A waveguide of width 4 with one bulge

x | 0 | 2 | 3 | 6 | 9 | 13 | 15 | 17 | 19 | 25 | 26 | 27 | 29
ceiling | 4 | 3 | 3 | 5 | 5 | 8 | 7 | 5 | 5 | 2 | 2 | 3 | 3
floor | 0 | 1 | 0 | 1 | 1 | 2 | 0 | 0 | 0 | −1 | −1 | 0 | −1

Two hard walls run straight between these heights, and level beyond them. Bound the eigenvalues λₙ of −∇² below the continuum.

Bounds are rounded outwards (lower ones down, upper ones up), and all levels with the potential V are rounded down. Gaps and percentages come from the printed numbers.

The continuum's edge is π²/16 = 0.6168503. A cross-section of width w costs at least V = π²/w², so the lowest level of −f″ + Vf is a lower bound. Trial states f(x) times the local transverse ground state instead see W = V + (π²(a² + ab + b²)/3 + (a − b)²/4)/w², where a and b are the floor's and ceiling's slopes. So every level of −f″ + Wf is an upper bound (Born–Huang).

x | w | a, b | Ww²
0 to 2 | 4 to 2 | 1/2, −1/2 | 13π²/12 + 1/4 = 10.94
2 to 3 | 2 to 3 | −1, 0 | 4π²/3 + 1/4 = 13.41
3 to 6 | 3 to 4 | 1/3, 2/3 | 34π²/27 + 1/36 = 12.46
6 to 9 | 4 | 0, 0 | π² = 9.870
9 to 13 | 4 to 6 | 1/4, 3/4 | 61π²/48 + 1/16 = 12.61
13 to 15 | 6 to 7 | −1, −1/2 | 19π²/12 + 1/16 = 15.69
15 to 17 | 7 to 5 | 0, −1 | 4π²/3 + 1/4 = 13.41
17 to 19 | 5 | 0, 0 | π² = 9.870
19 to 25 | 5 to 3 | −1/6, −1/2 | 121π²/108 + 1/36 = 11.09
25 to 26 | 3 | 0, 0 | π² = 9.870
26 to 27 | 3 | 1, 1 | 2π² = 19.74
27 to 29 | 3 to 4 | −1/2, 0 | 13π²/12 + 1/16 = 10.75

At the energy edge − κ², the solution that decays on the left starts with f′/f = κ. By Sturm, a level lies lower exactly if f has a node or ends with f′/f < −κ. In unit steps, integrate with each step's least V at κ = 0.55, and with its largest W at κ = 0.36. The integration carries unrounded values.

to x | w there | least V | f′/f | largest W | f′/f
1 | 3 | 0.617 | 0.550 | 1.216 | 0.736
2 | 2 | 1.097 | 0.817 | 2.736 | 1.449
3 | 3 | 1.097 | 0.873 | 3.352 | 1.684
4 | 10/3 | 0.888 | 0.781 | 1.384 | 1.030
5 | 11/3 | 0.734 | 0.682 | 1.121 | 0.839
6 | 4 | 0.617 | 0.591 | 0.926 | 0.705
7 | 4 | 0.617 | 0.563 | 0.617 | 0.495
8 | 4 | 0.617 | 0.554 | 0.617 | 0.420
9 | 4 | 0.617 | 0.551 | 0.617 | 0.388
10 | 9/2 | 0.487 | 0.470 | 0.788 | 0.489
11 | 5 | 0.395 | 0.376 | 0.622 | 0.421
12 | 11/2 | 0.326 | 0.282 | 0.504 | 0.309
13 | 6 | 0.274 | 0.188 | 0.417 | 0.180
14 | 13/2 | 0.234 | 0.088 | 0.436 | 0.108
15 | 7 | 0.201 | −0.027 | 0.371 | −0.012
16 | 6 | 0.201 | −0.149 | 0.372 | −0.133
17 | 5 | 0.274 | −0.223 | 0.536 | −0.097
18 | 5 | 0.395 | −0.185 | 0.395 | −0.214
19 | 5 | 0.395 | −0.130 | 0.395 | −0.397
20 | 14/3 | 0.395 | −0.059 | 0.509 | −0.619
21 | 13/3 | 0.453 | 0.078 | 0.590 | −1.291
22 | 4 | 0.526 | 0.257 | 0.693 | node
23 | 11/3 | 0.617 | 0.431 | 0.825 | –
24 | 10/3 | 0.734 | 0.580 | 0.998 | –
25 | 3 | 0.888 | 0.715 | 1.232 | –
26 | 3 | 1.097 | 0.853 | 1.097 | –
27 | 3 | 1.097 | 0.879 | 2.193 | –
28 | 7/2 | 0.806 | 0.741 | 1.195 | –
29 | 4 | 0.617 | 0.607 | 0.878 | –

The first ends above −0.55 with no node, so no level is below 0.3143. The second has a node, so λ₁ ≤ 0.4873. These and finer steps give these levels, where with V only the first is a bound:

step | levels with V | with W
1 | 0.3224, 0.5149 | 0.4825
1/4 | 0.3401, 0.5348 | 0.4509
1/32 | 0.3459, 0.5409 | 0.4426, 0.61070

Cutting off a lead 1.5 widths down with a Robin wall of coefficient κ leaves a tail that costs at least its threshold minus κ². So λₙ is at least the smaller of that and the cut region's n-th level, which finite elements bound by Lehmann–Goerisch. The same functions, with tails that decay at the rate κ, give upper bounds. Binding is the edge minus the upper bound.

n | κ | lower | upper | binding/edge | gap/binding
1 | 0.4495 | 0.414674 | 0.414677 | 32.8% | 0.0015%
2 | 0.2156 | 0.570317 | 0.570319 | 7.54% | 0.0043%

Neumann cuts at x = 0 and 29 leave level 3 at or above 0.7336, so exactly two levels lie below the edge. Of the binding energies of the first two, in steps of 1/32, V gives 134% and 163%, and W gives 86% and 13%.